Building the Kantorovich potential of three electrons on 10 sites of a square lattice

A finite lattice model has three electrons, at most one per site. The sites are A (2,0), B (2,1), C (0,2), D (1,2), E (2,2), F (3,2), G (1,3), H (2,3), J (3,3), K (4,3):

      A
      B
  C D E F
    G H J K

The Coulomb pair energy 100/r is rounded to w = 100, 71, 50, 45, 35, 33, 32, 28, 24 at squared distances r² = 1, 2, 4, 5, 8, 9, 10, 13, 17. The mean occupations are ρ = A 0.2, B 0.2, C 0.2, D 0.4, E 0.4, F 0.4, G 0.2, H 0.4, J 0.4, K 0.2. A plan is a mixture of configurations (lists of occupied sites) with these means, and V is the least mean repulsion of any plan. No quantum state with these occupations has less.

The pair energies are
    B  C   D   E   F   G   H   J   K
A 100 35  45  50  45  32  33  32  28
B     45  71 100  71  45  50  45  35
C        100  50  33  71  45  32  24
D            100  50 100  71  45  32
E                100  71 100  71  45
F                     45  71 100  71
G                        100  50  33
H                            100  50
J                                100

Given any potential u on the sites, call a configuration's repulsion minus its sum of u its net energy. If c is the lowest of the 120 net energies, averaging gives V ≥ c + Σ u_i ρ_i. Start from the potential of ρ less the one unit of charge nearest the site (its own first), rounded: u = A 72, B 106, C 75, D 116, E 152, F 121, G 103, H 132, J 118, K 75. The lowest is CEJ, with c = 153 − 75 − 152 − 118 = −192, so V ≥ −192 + 341.8 = 149.8.

If every lowest configuration has at most k electrons in a set S, but ρ(S) > k, raising u on S by δ gains δ(ρ(S) − k), until a fuller configuration ties. Each step scans many sets for an S with a large gain. It lists the configurations that are lowest, then one that ties with them soonest and its present net energy.
1. S = DFGHK has ρ = 1.6 but gets none from CEJ. BGJ has 1 there, at 140 − 106 − 103 − 118 = −187, so δ = 5. Now u = (72, 106, 75, 121, 152, 126, 108, 137, 118, 80), c = −192, V ≥ 157.8.
2. S = A has ρ = 0.2 but gets none from BGJ, CEJ, DFH. ADJ has 1 there, at 122 − 72 − 121 − 118 = −189, so δ = 3. Now u = (75, 106, 75, 121, 152, 126, 108, 137, 118, 80), c = −192, V ≥ 158.4.
3. S = ABCFK has ρ = 1.2 but gets 1 from ADJ, AEJ, BGJ, CEJ, DFH. AFH has 2 there, at 149 − 75 − 126 − 137 = −189, so δ = 3. Now u = (78, 109, 78, 121, 152, 129, 108, 137, 118, 83), c = −195, V ≥ 159.
4. S = K has ρ = 0.2 but gets none from ADJ, AEJ, AFH, BGJ, CEJ, CFH, DFH. BHK has 1 there, at 135 − 109 − 137 − 83 = −194, so δ = 1. Now u = (78, 109, 78, 121, 152, 129, 108, 137, 118, 84), c = −195, V ≥ 159.2.

The lowest configurations can now be mixed into ρ, and such a plan attains the bound:
probability | configuration | repulsion | sum of u
0.4 | DFH | 50 + 71 + 71 = 192 | 387
0.2 | AEJ | 50 + 32 + 71 = 153 | 348
0.2 | BGJ | 45 + 45 + 50 = 140 | 335
0.2 | CEK | 50 + 24 + 45 = 119 | 314
Hence V = 0.4·192 + 0.2·153 + 0.2·140 + 0.2·119 = 159.2, which is 105.28 below the mean field, Σ_{i<j} w_ij ρ_i ρ_j = 264.48. Relative to that 105.28, the gap was 8.9% initially, 1.3% after step 1, 0.76% after step 2 and 0.19% after step 3.

Other starting points would have given:
trial potential | u, rounded | lowest | V ≥ | gap
zero | 0, 0, 0, 0, 0, 0, 0, 0, 0, 0 | ACK | 87 | 69%
the Hartree potential Σ_{j≠i} w_ij ρ_j | 121, 180, 139, 176, 212, 181, 183, 192, 178, 143 | BGJ | 127.8 | 30%
the Fermi–Amaldi potential, 2/3 of Σ_{j≠i} w_ij ρ_j | 81, 120, 93, 117, 141, 121, 122, 128, 119, 95 | BGK | 128.6 | 29%